BH₃⁷⁺ as a trapezoid: a two-sided bound from Temple's inequality, with the next level bounded by Sturmians

An electron moves around these fixed nuclei, with positions (x, y, z) in bohr:
  1: charge 5 at (−0.007, 0.008, 0)
  2: charge 1 at (−0.007, −0.492, 0)
  3: charge 1 at (0.428, 0.258, 0)
  4: charge 1 at (0.428, −0.742, 0)
E is the ground-state energy. In atomic units, without the constant repulsion between the nuclei, H = −∇²/2 + V, where V is the sum over the nuclei of −(charge)/(distance from the nucleus). Write Δ for ∇².
A variational calculation with many Gaussians gives E ≈ −17.641 (computed). It guides the search, but the proof does not rely on it. The task is to bound E from both sides, without a basis set. Proved bounds are rounded outwards at each step, and the window comes from the printed bounds.

Let E₁ be the next level among states that are even in z, as the lowest one is. On these states (H − E)(H − E₁) ≥ 0, as no level lies between. For a trial state with mean ⟨H⟩ < E₁ and variance σ² = ⟨H²⟩ − ⟨H⟩², that gives
  ⟨H⟩ − σ²/(E₁ − ⟨H⟩) ≤ E ≤ ⟨H⟩ (Temple's inequality).
E₁ may be replaced by a proved lower bound that is still above ⟨H⟩, but not by a variational estimate, which is too high. So first bound E₁ from below.

Let T = (k² − ∇²)/2. By the Birman–Schwinger principle, H has as many levels below −k²/2 as −kT⁻¹V has eigenvalues above k. For one nucleus of charge Z, that operator's eigenvalues are Z/n, and its eigenfunctions are the Sturmians of shell n, which are hydrogen-like orbitals that all have the exponent k. Keep the shells n ≤ N on each nucleus, and raise its other eigenvalues to Z/(N + 1). In the inner product ⟨f|T|g⟩, that gives
  −kT⁻¹V ≤ C + F,
where the number C is the sum of Z/(N + 1) over the nuclei, and F is the sum of Z(1/n − 1/(N + 1)) times the projection on each shell that is kept. F has finite rank, so its eigenvalues are those of a small matrix of the Sturmians' overlaps. These are polynomials times exponentials, such as (1 + kR) exp(−kR) for two 1s Sturmians a distance R apart. If C plus F's second largest eigenvalue on these states is at most k, then E₁ ≥ −k²/2. Here are the smallest such k, rounded up, as shells are added:
  N | size of the matrix | C | k | F's two largest eigenvalues | −k²/2, rounded down
  1 | 4 | 4.000 | 4.61 | 2.638, 0.609 | −10.7
  2 | 16 | 2.667 | 4.1 | 3.781, 1.429 | −8.5
One more step, not shown, raises the bound by less than 5% of its distance from the computed E, so it is not kept. At k = 4.1, the condition was verified in interval arithmetic, which proves E₁ ≥ −8.5.

Terms that are alike share a coefficient, and are written as sums:
  Σ is over all the nuclei
  Σ_A is over nucleus 1
  Σ_C is over nucleus 3
  Σ_D is over nucleus 4
  Σ_K is over the pair (1, 2), 0.50 apart
  Σ_L is over the pair (1, 3), 0.50 apart
  Σ_M is over the pair (2, 4), 0.50 apart
  Σ_N is over the pair (3, 4), 1.0 apart
Inside a sum, a is the electron's distance from the first nucleus and b from the second. So |∇a| = 1 and Δa = 2/a, and c = ∇a·∇b is the cosine of the angle between the directions to the two nuclei. Also r² = x² + y² + z².

Now take ψ = P, with P a combination of Slater-like functions, so that Hψ = VP − ΔP/2. The variance is the mean square of Hψ/ψ − ⟨H⟩, the deviation of the local energy. The tables of regions show where that is large, but do not steer the search. Each round scans a fixed list of functions, with exponents and constants sized from the variational calculation, skipping any that are nearly combinations of those in use. Of the candidates that do not raise ⟨H⟩ too far, it keeps the one that gives the least σ². The others shown are sampled afterwards, favouring a low σ² or ⟨H⟩ but leaving out near-ties with the one kept. These rounds are only computed, and the last state is then treated rigorously.

Using the computed E, draw an exponent at random near 0.9√(−2E), and round it. Start with equal orbitals on all the nuclei, P = Σ(exp(−5.7a)).
Then ⟨H⟩ ≈ −10.35 and σ² ≈ 370. Temple's correction is about 370/1.9 ≈ 190.

Round 1. The variance comes from these regions:
  region | probability | share of σ² | mean deviation there
  within 0.2 of nucleus 1 | 10% | 4% | −12
  within 0.2 of nucleus 2 | 9% | 26% | 16
  within 0.2 of nucleus 3 | 8% | 28% | 20
  within 0.2 of nucleus 4 | 8% | 32% | 24
  in between | 59% | 9% | −6
  over 0.5 from every nucleus | 6% | 1% | −7
Some of the candidates have these Laplacians:
  f = Σ_N(exp(−5.7a)/(1 + b)), Δf = Σ_N((−11.4/(a(1 + b)) + 32.49/(1 + b) − 2/(b(1 + b)²) + 11.4c/(1 + b)² + 2/(1 + b)³) exp(−5.7a)).
  f = Σ_C(exp(−10a)), Δf = Σ_C((100 − 20/a) exp(−10a)).
  f = Σ_L(exp(−4.56a − 1.14b)), Δf = Σ_L((−9.12/a − 2.28/b + 1.2996(17 + 8c)) exp(−4.56a − 1.14b)).
  f = Σ_K(exp(−4.56a − 1.14b)), Δf = Σ_K((−9.12/a − 2.28/b + 1.2996(17 + 8c)) exp(−4.56a − 1.14b)).
  f = Σ_N(exp(−5.7b)/(0.3 + a)), Δf = Σ_N((−11.4/(b(0.3 + a)) + 32.49/(0.3 + a) − 2/(a(0.3 + a)²) + 11.4c/(0.3 + a)² + 2/(0.3 + a)³) exp(−5.7b)).
With the coefficients that minimize σ² for each of the 90 candidates, the results include:
  function | its coefficient | ⟨H⟩ | σ²
  Σ_N(exp(−5.7a)/(1 + b)) | −1.2 | −10.48 | 348
  Σ_C(exp(−10a)) | −0.58 | −11.05 | 289
  Σ_L(exp(−4.56a − 1.14b)) | 120 | −17.16 | 12.5
  Σ_K(exp(−4.56a − 1.14b)) | 110 | −17.26 | 11.0
  Σ_N(exp(−5.7b)/(0.3 + a)) | −0.71 | −11.54 | 351
Keep Σ_K(exp(−4.56a − 1.14b)). Rounded, P = Σ(exp(−5.7a)) + 100 Σ_K(exp(−4.56a − 1.14b)).
Then ⟨H⟩ ≈ −17.3 and σ² ≈ 11. Temple's correction is about 11/8.8 ≈ 1.3.

Round 2. The variance comes from these regions:
  region | probability | share of σ² | mean deviation there
  within 0.2 of nucleus 1 | 30% | 50% | −1.1
  within 0.2 of nucleus 2 | 3% | 11% | 5
  within 0.2 of nucleus 3 | 1% | 1% | −4.4
  within 0.2 of nucleus 4 | under 0.5% | 1% | 3
  in between | 60% | 37% | 0.4
  over 0.5 from every nucleus | 6% | under 0.5% | −0.5
Some of the candidates have these Laplacians:
  f = Σ_A(exp(−5.7a)/(0.3 + a)), Δf = Σ_A((−11.4/(a(0.3 + a)) + 32.49/(0.3 + a) − 2/(a(0.3 + a)²) + 11.4/(0.3 + a)² + 2/(0.3 + a)³) exp(−5.7a)).
  f = Σ_L(a² exp(−5.7b)), Δf = Σ_L((6 − 11.4a²/b + 32.49a² − 22.8ac) exp(−5.7b)).
  f = Σ_L(exp(−5.7a)/(0.3 + b)), Δf = Σ_L((−11.4/(a(0.3 + b)) + 32.49/(0.3 + b) − 2/(b(0.3 + b)²) + 11.4c/(0.3 + b)² + 2/(0.3 + b)³) exp(−5.7a)).
With the coefficients that minimize σ² for each of the 89 candidates, the results include:
  function | its coefficient | ⟨H⟩ | σ²
  Σ_A(exp(−5.7a)/(0.3 + a)) | 3.1 | −17.32 | 7.38
  Σ_L(a² exp(−5.7b)) | no gain (meaning under about 1%)
  Σ_L(exp(−4.56a − 1.14b)) | 100 | −17.59 | 4.16
  Σ_L(exp(−5.7a)/(0.3 + b)) | 150 | −17.54 | 3.16
Keep Σ_L(exp(−5.7a)/(0.3 + b)). Rounded, P = Σ(exp(−5.7a)) + 600 Σ_K(exp(−4.56a − 1.14b)) + 150 Σ_L(exp(−5.7a)/(0.3 + b)).
Then ⟨H⟩ ≈ −17.53 and σ² ≈ 3.2. Temple's correction is about 3.2/9.0 ≈ 0.36.

Round 3. The variance comes from these regions:
  region | probability | share of σ² | mean deviation there
  within 0.2 of nucleus 1 | 34% | 30% | 0.4
  within 0.2 of nucleus 2 | 2% | 8% | 2.5
  within 0.2 of nucleus 3 | 1% | 7% | 0.8
  over 0.5 from every nucleus | 5% | 3% | −1.3
  elsewhere | 58% | 52% | −0.2
Some of the candidates have these Laplacians:
  f = Σ_M((a² − b²) exp(−10a)), Δf = Σ_M((−60a + 20b²/a + 100a² − 100b² + 40bc) exp(−10a)).
  f = Σ_K((a − b) exp(−5.7a)), Δf = Σ_K((2/a − 11.4(a − b)/a − 2/b + 11.4(c − 1) + 32.49(a − b)) exp(−5.7a)).
  f = Σ_M(ab exp(−7.5a − 7.5b)), Δf = Σ_M((2a/b + 2b/a − 15a(2 + c) − 15b(2 + c) + 2c + 112.5ab(1 + c)) exp(−7.5a − 7.5b)).
  f = Σ_K(b² exp(−5.7a)), Δf = Σ_K((6 − 11.4b²/a + 32.49b² − 22.8bc) exp(−5.7a)).
With the coefficients that minimize σ² for each of the 88 candidates, the results include:
  function | its coefficient | ⟨H⟩ | σ²
  Σ_M((a² − b²) exp(−10a)) | no gain
  Σ_K((a − b) exp(−5.7a)) | −41 | −17.547 | 2.46
  Σ_L(exp(−4.56a − 1.14b)) | 140 | −17.589 | 2.33
  Σ_M(ab exp(−7.5a − 7.5b)) | no gain
  Σ_K(b² exp(−5.7a)) | 220 | −17.615 | 0.987
Keep Σ_K(b² exp(−5.7a)). Rounded, P = Σ(exp(−5.7a)) + 500 Σ_K(exp(−4.56a − 1.14b)) + 90 Σ_L(exp(−5.7a)/(0.3 + b)) + 200 Σ_K(b² exp(−5.7a)).
Then ⟨H⟩ ≈ −17.62 and σ² ≈ 1.0. Temple's correction is about 1.0/9.1 ≈ 0.11.

Round 4. The variance comes from these regions:
  region | probability | share of σ² | mean deviation there
  within 0.2 of nucleus 1 | 32% | 23% | −0.2
  within 0.2 of nucleus 2 | 2% | 16% | 2.2
  within 0.2 of nucleus 3 | 2% | 6% | −0.3
  within 0.2 of nucleus 4 | under 0.5% | 1% | −4.6
  in between | 58% | 47% | within ±0.05
  over 0.5 from every nucleus | 6% | 7% | 0.6
Some of the candidates have these Laplacians:
  f = Σ_L(exp(−7.5a − 7.5b)), Δf = Σ_L((−15/a − 15/b + 112.5(1 + c)) exp(−7.5a − 7.5b)).
  f = x exp(−5.7√(0.2 + r²))/(0.2 + r²), Δf = (−28.5x/((0.2 + r²)√(0.2 + r²)) − 10x/(0.2 + r²)² + 32.49r²x/(0.2 + r²)² + 28.5r²x/((0.2 + r²)²√(0.2 + r²)) + 8r²x/(0.2 + r²)³) exp(−5.7√(0.2 + r²)).
  f = Σ_N(ab exp(−2.85a − 2.85b)), Δf = Σ_N((2a/b + 2b/a − 5.7a(2 + c) − 5.7b(2 + c) + 2c + 16.245ab(1 + c)) exp(−2.85a − 2.85b)).
  f = y² exp(−10√(0.05 + r²)), Δf = (2 + 100r²y²/(0.05 + r²) + 10r²y²/((0.05 + r²)√(0.05 + r²)) − 70y²/√(0.05 + r²)) exp(−10√(0.05 + r²)).
With the coefficients that minimize σ² for each of the 87 candidates, the results include:
  function | its coefficient | ⟨H⟩ | σ²
  Σ_L(exp(−7.5a − 7.5b)) | −120 | −17.623 | 0.699
  x exp(−5.7√(0.2 + r²))/(0.2 + r²) | no gain
  Σ_N(ab exp(−2.85a − 2.85b)) | 58 | −17.618 | 0.969
  Σ_K((a − b) exp(−5.7a)) | −28 | −17.615 | 0.843
  y² exp(−10√(0.05 + r²)) | −2200 | −17.620 | 0.655
Keep y² exp(−10√(0.05 + r²)). Rounded, P = Σ(exp(−5.7a)) + 450 Σ_K(exp(−4.56a − 1.14b)) + 70 Σ_L(exp(−5.7a)/(0.3 + b)) + 200 Σ_K(b² exp(−5.7a)) − 2000y² exp(−10√(0.05 + r²)).
Then ⟨H⟩ ≈ −17.620 and σ² ≈ 0.67. Temple's correction is about 0.67/9.1 ≈ 0.074.

Round 5. The variance comes from these regions:
  region | probability | share of σ² | mean deviation there
  within 0.2 of nucleus 1 | 32% | 21% | within ±0.05
  within 0.2 of nucleus 2 | 2% | 17% | 1.8
  within 0.2 of nucleus 3 | 1% | 7% | −0.6
  within 0.2 of nucleus 4 | under 0.5% | 1% | −4.1
  in between | 58% | 37% | −0.1
  over 0.5 from every nucleus | 7% | 17% | 0.9
Some of the candidates have these Laplacians:
  f = Σ_N(exp(−2.85a − 2.85b)/(a + b)), Δf = Σ_N((−5.7/(a(a + b)) − 5.7/(b(a + b)) + 16.245(1 + c)/(a + b) − 2/(a(a + b)²) − 2/(b(a + b)²) + 11.4(1 + c)/(a + b)² + 4(1 + c)/(a + b)³) exp(−2.85a − 2.85b)).
  f = Σ_K((b² − a²) exp(−15b)), Δf = Σ_K((30a²/b − 90b − 225a² + 60ac + 225b²) exp(−15b)).
  f = Σ_L(exp(−5.7a − 2.85b)), Δf = Σ_L((−11.4/a − 5.7/b + 8.1225(5 + 4c)) exp(−5.7a − 2.85b)).
  f = Σ_M(b exp(−5.7a)), Δf = Σ_M((2/b − 11.4b/a + 32.49b − 11.4c) exp(−5.7a)).
  f = Σ_M(exp(−5.7a − 2.85b)), Δf = Σ_M((−11.4/a − 5.7/b + 8.1225(5 + 4c)) exp(−5.7a − 2.85b)).
  f = Σ_N((a − b) exp(−5.7a)), Δf = Σ_N((2/a − 11.4(a − b)/a − 2/b + 11.4(c − 1) + 32.49(a − b)) exp(−5.7a)).
With the coefficients that minimize σ² for each of the 86 candidates, the results include:
  function | its coefficient | ⟨H⟩ | σ²
  Σ_N(exp(−2.85a − 2.85b)/(a + b)) | −93 | −17.626 | 0.570
  Σ_K((b² − a²) exp(−15b)) | 2.8 | −17.620 | 0.643
  Σ_L(exp(−5.7a − 2.85b)) | −130 | −17.618 | 0.541
  Σ_M(b exp(−5.7a)) | −4.0 | −17.621 | 0.582
  Σ_L(exp(−7.5a − 7.5b)) | −100 | −17.625 | 0.497
  Σ_M(exp(−5.7a − 2.85b)) | −3.8 | −17.620 | 0.648
  Σ_N((a − b) exp(−5.7a)) | no gain
Keep Σ_L(exp(−7.5a − 7.5b)). Rounded, P = Σ(exp(−5.7a)) + 180 Σ_K(exp(−4.56a − 1.14b)) + 40 Σ_L(exp(−5.7a)/(0.3 + b)) + 80 Σ_K(b² exp(−5.7a)) − 800y² exp(−10√(0.05 + r²)) − 100 Σ_L(exp(−7.5a − 7.5b)).
Then ⟨H⟩ ≈ −17.625 and σ² ≈ 0.50. Temple's correction is about 0.50/9.1 ≈ 0.055.

Round 6. The variance comes from these regions:
  region | probability | share of σ² | mean deviation there
  within 0.2 of nucleus 1 | 33% | 18% | 0.2
  within 0.2 of nucleus 2 | 2% | 21% | 1.6
  within 0.2 of nucleus 3 | 1% | 8% | −1.4
  within 0.2 of nucleus 4 | under 0.5% | 1% | −1.5
  in between | 58% | 35% | −0.2
  over 0.5 from every nucleus | 6% | 17% | 0.7
Some of the candidates have these Laplacians:
  f = Σ_N(exp(−5.7a − 2.85b)), Δf = Σ_N((−11.4/a − 5.7/b + 8.1225(5 + 4c)) exp(−5.7a − 2.85b)).
  f = Σ_D(a² exp(−15a)), Δf = Σ_D((6 − 90a + 225a²) exp(−15a)).
  f = Σ_M(exp(−2.85a − 2.85b)), Δf = Σ_M((−5.7/a − 5.7/b + 16.245(1 + c)) exp(−2.85a − 2.85b)).
  f = Σ_N(b² exp(−5.7a)), Δf = Σ_N((6 − 11.4b²/a + 32.49b² − 22.8bc) exp(−5.7a)).
  f = Σ_A(a exp(−15a)), Δf = Σ_A((2/a − 60 + 225a) exp(−15a)).
With the coefficients that minimize σ² for each of the 85 candidates, the results include:
  function | its coefficient | ⟨H⟩ | σ²
  Σ_N(exp(−5.7a − 2.85b)) | 160 | −17.630 | 0.368
  Σ_D(a² exp(−15a)) | no gain
  Σ_M(exp(−2.85a − 2.85b)) | no gain
  Σ_N(b² exp(−5.7a)) | 3.1 | −17.625 | 0.452
  Σ_A(a exp(−15a)) | no gain
Keep Σ_N(exp(−5.7a − 2.85b)). Rounded, P = Σ(exp(−5.7a)) + 530 Σ_K(exp(−4.56a − 1.14b)) + 130 Σ_L(exp(−5.7a)/(0.3 + b)) + 240 Σ_K(b² exp(−5.7a)) − 2000y² exp(−10√(0.05 + r²)) − 500 Σ_L(exp(−7.5a − 7.5b)) + 160 Σ_N(exp(−5.7a − 2.85b)).
Then ⟨H⟩ ≈ −17.629 and σ² ≈ 0.37. Temple's correction is about 0.37/9.1 ≈ 0.041.
In one more round, the best candidate cuts σ² by less than 13%, so stop here.

For the last state kept, integration with interval arithmetic on boxes, with separate bounds at the nuclei and far away, gives −17.6327 ≤ ⟨H⟩ ≤ −17.6263 and σ² ≤ 0.378. Temple's correction is at most 0.378/9.12 ≤ 0.0415, which proves −17.6742 ≤ E ≤ −17.6263, a window of 0.048.